Sturmian bounds for LiH₆⁸⁺ as a piece of the simple cubic lattice

Nuclei 1–7, of charges 1, 1, 1, 1, 1, 3, 1, are fixed at (0,0,0), (0,0,1), (1,0,0), (1,0,1), (1,1,1), (2,1,0) and (2,1,1), in units of 0.6. An electron in ℝ³, at distances r₁, …, r₇ from them, has H = −½Δ − 1/r₁ − … − 1/r₅ − 3/r₆ − 1/r₇ in atomic units. We enclose its ground energy E.

Bounds are rounded outwards (lower ones down, upper ones up), and the ratios Mv/v up for E's lower bound and down for its upper one. Gaps and percentages of −E come from the printed bounds.

The point group is C₁, and no two sites are equivalent. The table gives the distances Rᵢⱼ, the potential of the other charges Zⱼ, and ⟨H⟩ (rounded up) in each nucleus's own 1s orbital. Distances, overlaps and matrices are shown rounded, but used unrounded.
site | to 1 | to 2 | to 3 | to 4 | to 5 | to 6 | to 7 | Σ Zⱼ/Rᵢⱼ | 1s energy
1 | 0 | 0.6 | 0.6 | 0.849 | 1.04 | 1.34 | 1.47 | 8.39 | −6.19
2 | 0.6 | 0 | 0.849 | 0.6 | 0.849 | 1.47 | 1.34 | 8.48 | −6.18
3 | 0.6 | 0.849 | 0 | 0.6 | 0.849 | 0.849 | 1.04 | 10.2 | −6.84
4 | 0.849 | 0.6 | 0.6 | 0 | 0.6 | 1.04 | 0.849 | 10.2 | −6.79
5 | 1.04 | 0.849 | 0.849 | 0.6 | 0 | 0.849 | 0.6 | 10.2 | −6.84
6 | 1.34 | 1.47 | 0.849 | 1.04 | 0.849 | 0 | 0.6 | 6.41 | −10.7
7 | 1.47 | 1.34 | 1.04 | 0.849 | 0.6 | 0.6 | 0 | 10.2 | −6.66
Site 6 gives E ≤ −10.7, and merging all 9 units of charge gives E ≥ −40.5.

In the inner product of −½Δ + k²/2, k/rᵢ = Σₙ Pᵢₙ/n, where Pᵢₙ projects on the n² Sturmians of shell n about site i (hydrogen orbitals, all with exponent k). So H ≥ −k²/2 exactly when K = Σ ZᵢPᵢₙ/n is at most k (Birman–Schwinger). Past shell N, replacing 1/n by 1/(N+1) raises K and gives a lower bound on E, while replacing it by 0 gives an upper bound. As Σₙ Pᵢₙ = 1, either leaves a finite matrix.

For N = 1, K ≤ 4.5 + ½Σ ZᵢPᵢ₁, and that sum's nonzero eigenvalues are those of Mᵢⱼ = S(Rᵢⱼ)Zⱼ, with the overlap S(R) = (1+kR)e^(−kR). For a positive v, the top one lies between the least and greatest (Mv)ᵢ/vᵢ (Collatz–Wielandt). At k = 6.1, S(0.6) = 0.120, S(0.849) = 0.035, S(1.04) = 0.013, S(1.34) = 0.0026 and S(1.47) = 0.0013. Here are M and a v:
M | 1 | 2 | 3 | 4 | 5 | 6 | 7 | v | Mv/v
1 | 1 | 0.120 | 0.120 | 0.035 | 0.013 | 0.008 | 0.001 | 1 | 1.305
2 | 0.120 | 1 | 0.035 | 0.120 | 0.035 | 0.004 | 0.003 | 1 | 1.320
3 | 0.120 | 0.035 | 1 | 0.120 | 0.035 | 0.105 | 0.013 | 1 | 1.532
4 | 0.035 | 0.120 | 0.120 | 1 | 0.120 | 0.039 | 0.035 | 1 | 1.508
5 | 0.013 | 0.035 | 0.035 | 0.120 | 1 | 0.105 | 0.120 | 1 | 1.532
6 | 0.003 | 0.001 | 0.035 | 0.013 | 0.035 | 3 | 0.120 | 2 | 3.104
7 | 0.001 | 0.003 | 0.013 | 0.035 | 0.120 | 0.360 | 1 | 1 | 1.892
So K ≤ 4.5 + 3.104/2 ≤ 6.1, and E ≥ −18.605.
For the upper bound, K ≥ Σ ZᵢPᵢ₁. At k = 3.4, S(0.6) = 0.395, S(0.849) = 0.217, S(1.04) = 0.132, S(1.34) = 0.058 and S(1.47) = 0.041. Here are M and a v:
M | 1 | 2 | 3 | 4 | 5 | 6 | 7 | v | Mv/v
1 | 1 | 0.395 | 0.395 | 0.217 | 0.132 | 0.174 | 0.041 | 1 | 3.877
2 | 0.395 | 1 | 0.217 | 0.395 | 0.217 | 0.122 | 0.058 | 1 | 3.836
3 | 0.395 | 0.217 | 1 | 0.395 | 0.217 | 0.651 | 0.132 | 2 | 3.744
4 | 0.217 | 0.395 | 0.395 | 1 | 0.395 | 0.397 | 0.217 | 2 | 3.415
5 | 0.132 | 0.217 | 0.217 | 0.395 | 1 | 0.651 | 0.395 | 2 | 4.007
6 | 0.058 | 0.041 | 0.217 | 0.132 | 0.217 | 3 | 0.395 | 5 | 3.483
7 | 0.041 | 0.058 | 0.132 | 0.217 | 0.395 | 1.186 | 1 | 3 | 3.505
So K reaches 3.415 ≥ 3.4, and E ≤ −5.78.

More shells, with k tuned, give these bounds in interval arithmetic.
N | functions | tail 9/(N+1) | lower | upper | gap/(−E) | time
1 | 7 | 9/2 | −18.1 | −6.0 | 106% | 60 ms
2 | 35 | 3 | −13.3 | −8.7 | 40% | 50 ms
3 | 98 | 9/4 | −12.1 | −10.4 | 15% | 60 ms
4 | 210 | 9/5 | −11.69 | −11.02 | 5.9% | 0.1 s
6 | 637 | 9/7 | −11.53 | −11.32 | 1.8% | 0.5 s
8 | 1428 | 1 | −11.483 | −11.391 | 0.81% | 6.0 s
9 | 1995 | 9/10 | −11.474 | −11.407 | 0.59% | 8.0 s
From N = 6 to 9 the gap falls like N^−2.8. The upper bound passes site 6's −10.7 by N = 4. An uncertified Ritz calculation in 346 Gaussians gives −11.448.

A cut only misprices the weight beyond it. Here, uncertified, are the N = 9 trial state's weights ⟨Pᵢₙ⟩ in percent, the Gaussians' ⟨1/rᵢ⟩ = −∂E/∂Zᵢ, and the same derivative of the N = 2 lower bound.
site | n=1 | 2 | 3 | 4 | 5 | 6 | n>6 | ⟨1/rᵢ⟩ | at N=2
1 | 2.3 | 11.2 | 25.4 | 28.7 | 15.8 | 5.6 | 11.0 | 0.926 | 1.53
2 | 2.2 | 10.4 | 23.1 | 26.9 | 17.4 | 7.0 | 13.0 | 0.894 | 1.52
3 | 13.4 | 33.4 | 33.0 | 11.5 | 3.2 | 1.7 | 3.8 | 1.46 | 1.68
4 | 11.0 | 28.4 | 31.4 | 15.9 | 4.9 | 2.8 | 5.6 | 1.34 | 1.61
5 | 15.8 | 37.5 | 30.3 | 8.0 | 3.1 | 1.5 | 3.8 | 1.54 | 1.72
6 | 60.7 | 26.1 | 10.0 | 2.4 | 0.4 | 0.2 | 0.2 | 2.59 | 4.37
7 | 21.2 | 45.3 | 25.0 | 3.6 | 2.0 | 0.9 | 2.0 | 1.74 | 2.05
So ⟨−½Δ⟩ ≈ −11.45 + 0.926 + 0.894 + 1.46 + 1.34 + 1.54 + 3×2.59 + 1.74 ≈ 4.2. Cutting only some sites from 6 shells to 2 drops the lower bound from −11.53 to −11.86 for {2} (2.9% of −E), −11.83 for {1} (2.6%), −11.69 for {4} (1.4%), −11.64 for {3} (0.96%), −11.63 for {5} (0.88%), −11.58 for {7} (0.44%) and −11.56 for {6} (0.26%).

Changing the charge of {1}, at N = 6:
charge | E
0.25 | [−10.85, −10.66]
0.5 | [−11.07, −10.87]
0.75 | [−11.30, −11.09]
1 | [−11.53, −11.32]
1.25 | [−11.76, −11.55]
1.5 | [−12.01, −11.79]
E is concave in it, with slope −⟨1/r₁⟩. So the chords from 1 to 0.25 and 1.5 prove 0.62 ≤ ⟨1/r₁⟩ ≤ 1.38.